Delsarte–Yudin bounds for 54 particles on the sphere S⁸ with the Riesz repulsion 1/r¹²

N = 54 classical particles lie on the unit sphere in ℝ⁹, and r is the chord between two. The energy E sums 1/r¹² over all 1431 pairs, and E₀ is its minimum.

Bounds are rounded outwards (lower ones down, upper ones up). Gaps come from the printed bounds.

With t = x·y = 1 − r²/2, a pair has f(t) = 1/(2 − 2t)⁶. The zonal polynomials of S⁸ are P₁ = t, P₂ = (9t² − 1)/8, P₃ = (11t³ − 3t)/8, P₄ = (143t⁴ − 66t² + 3)/80, … By the addition theorem, each structure factor S_k = 1 + (1/27) Σ_pairs P_k(t) is a sum of squares. For h = Σ c_k P_k,
E = 1458 c₀ − 27 h(1) + Σ_pairs (f − h) + 27 Σ_(k≥1) c_k S_k,
so E₀ ≥ 1458 c₀ − 27 h(1) if h ≤ f and c₁, c₂, … ≥ 0.

Where should h touch f? The uniform moments are ⟨t^j⟩ = 0, 1/9, 0, 1/33, … If S₁ to S_m vanished, a particle's 53 partners would have Σ t^j = 54⟨t^j⟩ − 1 = −1, 5, −1, 7/11, … up to j = m. Rule m, the Gauss or Radau quadrature for these sums, puts w partners at each root t of a polynomial. As f's derivatives are nonnegative, its Hermite interpolant there is an h ≤ f. Each has c_k ≥ 0, and proves E₀ ≥ 27 Σ w f. The last column is the rule's own 1 + Σ w P_(m+1)(t), which no real configuration can make negative. All entries are calculated from the unrounded t and w.
m | polynomial | t (w) | f(t) | lower bound | S_(m+1)
1 | 53t + 1 | −0.019 (53) | 0.01397 | 19.9 | −5.6
2 | (t + 1)(13t − 1) | −1 (4.71), 1/13 (48.29) | 0.0002441, 0.02526 | 32.9 | −5.1
3 | 11t² + 2t − 1 | −0.406 (20.44), 0.224 (32.56) | 0.002024, 0.07156 | 64.03 | 0
The rule for m = 4 is the same. Rule 3 has S₅ = 1.9, S₆ = 1.6, S₇ = 0.44, S₈ = 0.76, S₉ = 1.2, and nothing negative up to k = 16, so by duality those degrees add nothing.

For an explicit h of degree 3, round the nodes to −0.4, −0.4, 0.2, 0.2 (doubled where h is tangent). Calculated unrounded and shown to 5 decimals, f's divided differences are
order 0: 0.00208, 0.00208, 0.0596, 0.0596
order 1: 0.00889, 0.09588, 0.44703
order 2: 0.14498, 0.58525
order 3: 0.73379
h = 0.00208 + 0.00889(t + 0.4) + 0.14498(t + 0.4)² + 0.73379(t + 0.4)²(t − 0.2)
= 0.00535 + 0.12488t + 0.58525t² + 0.73379t³
= 0.07038 + 0.325 P₁ + 0.52023 P₂ + 0.53366 P₃.
Here f − h = (t + 0.4)²(t − 0.2)² f⁽⁴⁾(ξ)/24 ≥ 0, h(1) = 1.44927 and E₀ ≥ 63.4.

The best of 1000 numerical descents has, numerically, 13 kinds of site, with t from −0.546 to 0.352. Its verified energy gives 64.03 ≤ E₀ ≤ 71.30. Relative to the upper bound, the gap is 72% at degree 1, 54% at 2 and 10% at 3.

Of the remaining gap of 7.27, Σ (f − h) supplies 84.6% (all shares are uncertified, and from unrounded values). Here the trial's pairs are assigned to the relaxed optimum's nearest shell in t:
r | partners, relaxed | partners, trial | share of gap
1.246 | 32.6 | 32.3 | 67.9%
1.677 | 20.4 | 20.7 | 16.7%
The S_k supply 15.4%. Forbidding P_k at degree 3 adds the last column to the relative gap. A 0 means zero within the solvers' tolerance.
k | c_k | relaxed S_k | trial S_k | share of gap | loss
1 | 0.360 | 0 | 5.0×10⁻⁵ | under 0.1% | 88%
2 | 0.593 | 0 | 0.0024 | 0.5% | 62%
3 | 0.625 | 0 | 0.064 | 14.9% | 44%

No slack term can exceed the gap, so a ground state has every r ≥ 0.84 (by interval bounds on the last f − h; the trial's least is 1.139).